A one-dimensional cluster ABC with contact forces

The real line holds one particle A of mass 5, one particle B of mass 1 and one particle C of mass 1. H = Σpᵢ²/2mᵢ + Σgᵢⱼδ(xᵢ − xⱼ) over three pairs (ħ = 1), where g(AB) = −2, g(AC) = −1 and g(BC) = −4. Is ABC stable, and where is the bottom E of its spectrum?

Decimal bounds, including those on the margin of stability, are rounded outwards (lower ones down, upper ones up). Percentages come from the printed bounds.

A pair of reduced mass μ has the cusp exp(−κ|x|), with κ = −μg: κ(AB) = 2 × 5/6 = 5/3, κ(AC) = 1 × 5/6 = 5/6 and κ(BC) = 4 × 1/2 = 2. So AB is bound at −½ × 5/3 × 2 = −5/3, AC is bound at −½ × 5/6 × 1 = −5/12 and BC is bound at −½ × 2 × 4 = −4.

Hall–Post: the internal kinetic energy is the sum of the pairs' relative ones with weights (mᵢ + mⱼ)/7, and each weight divides that pair's energy. That gives E ≥ −(5/3)/(6/7) − (5/12)/(6/7) − 4/(2/7) = −1183/72 ≥ −16.4306.

Barta: E is at least the least Hψ/ψ of any positive ψ. The product ψ of the three cusps cancels every δ, and decays in each gap at the rate a = Σκ of the pairs spanning it. With vᵢ = −∂ᵢ ln ψ/mᵢ, the three orderings up to reflection have
ordering | a | v | Hψ/ψ = −Σ½mv² | probability
ABC | 5/2, 17/6 | −1/2, −1/3, 17/6 | −5/8 − 1/18 − 289/72 = −169/36 | 11/27
ACB | 5/2, 11/3 | −1/2, −7/6, 11/3 | −5/8 − 49/72 − 121/18 = −289/36 | 17/54
BAC | 11/3, 17/6 | −11/3, 1/6, 17/6 | −121/18 − 5/72 − 289/72 = −389/36 | 5/18
The least value, in BAC, proves E ≥ −389/36 ≥ −10.8056. The probabilities go as 1/Πa, and averaging gives E ≤ −2411/324 ≤ −7.4413.

The v need not be a gradient. Squaring ∂ᵢ + mᵢvᵢ proves E ≥ −max Σ½mv² whenever the separation speeds of two neighbours, before and after their exchange, add up to at least −2g: 4 for AB, 2 for AC and 8 for BC. The optimum rounds to this, with v reversed and negated in mirror images.
ordering | v | Σ½mv²
ABC | −0.72, 0.03, 3.58 | 7.70465
ACB | −0.56, −0.81, 3.64 | 7.73685
BAC | −3.11, 0.14, 2.39 | 7.7411
In BAC, for instance, BA has 3.25 + 0.75 = 4 with ABC and AC has 2.25 − 0.25 = 2 with BCA. Hence E ≥ −7.7411.

For an upper bound, let the rate in a gap depend freely on the two groups that it separates: a = 2.9 for A–BC, 3.5 for B–AC and 3 for C–AB.
ordering | probability, rounded to sum to 1 | v | Σ½mv² | contacts Σga
ABC | 0.3723 | −0.58, −0.1, 3 | 5.346 | −5.8 − 12 = −17.8
ACB | 0.3192 | −0.58, −0.6, 3.5 | 7.146 | −2.9 − 14 = −16.9
BAC | 0.3085 | −3.5, 0.1, 3 | 10.65 | −7 − 3 = −10
The unrounded entries give E ≤ −7.5495, and sums of 3, 8 and 24 such functions give −7.5705, −7.6151 and −7.6241 (0.56 s).

Against E ≤ −7.6241, relative gaps are 116% for Hall–Post, 42% for Barta and 1.4% for the unrounded v, whose bound is −7.7282 (8 ms). Uncertified, the optimum's multipliers (and the trial state) give probability 0.317 (0.351) to ABC, 0.370 (0.338) to BAC and 0.313 (0.311) to ACB, while ⟨δ⟩ is 2.29 (2.21) for AB, 1.77 (1.84) for AC and 2.28 (2.25) for BC.

Thresholds are −4 for A + BC, −5/3 for C + AB and −5/12 for B + AC. So ABC is stable, by at least 3.6241 and at most 3.7282, against A + BC.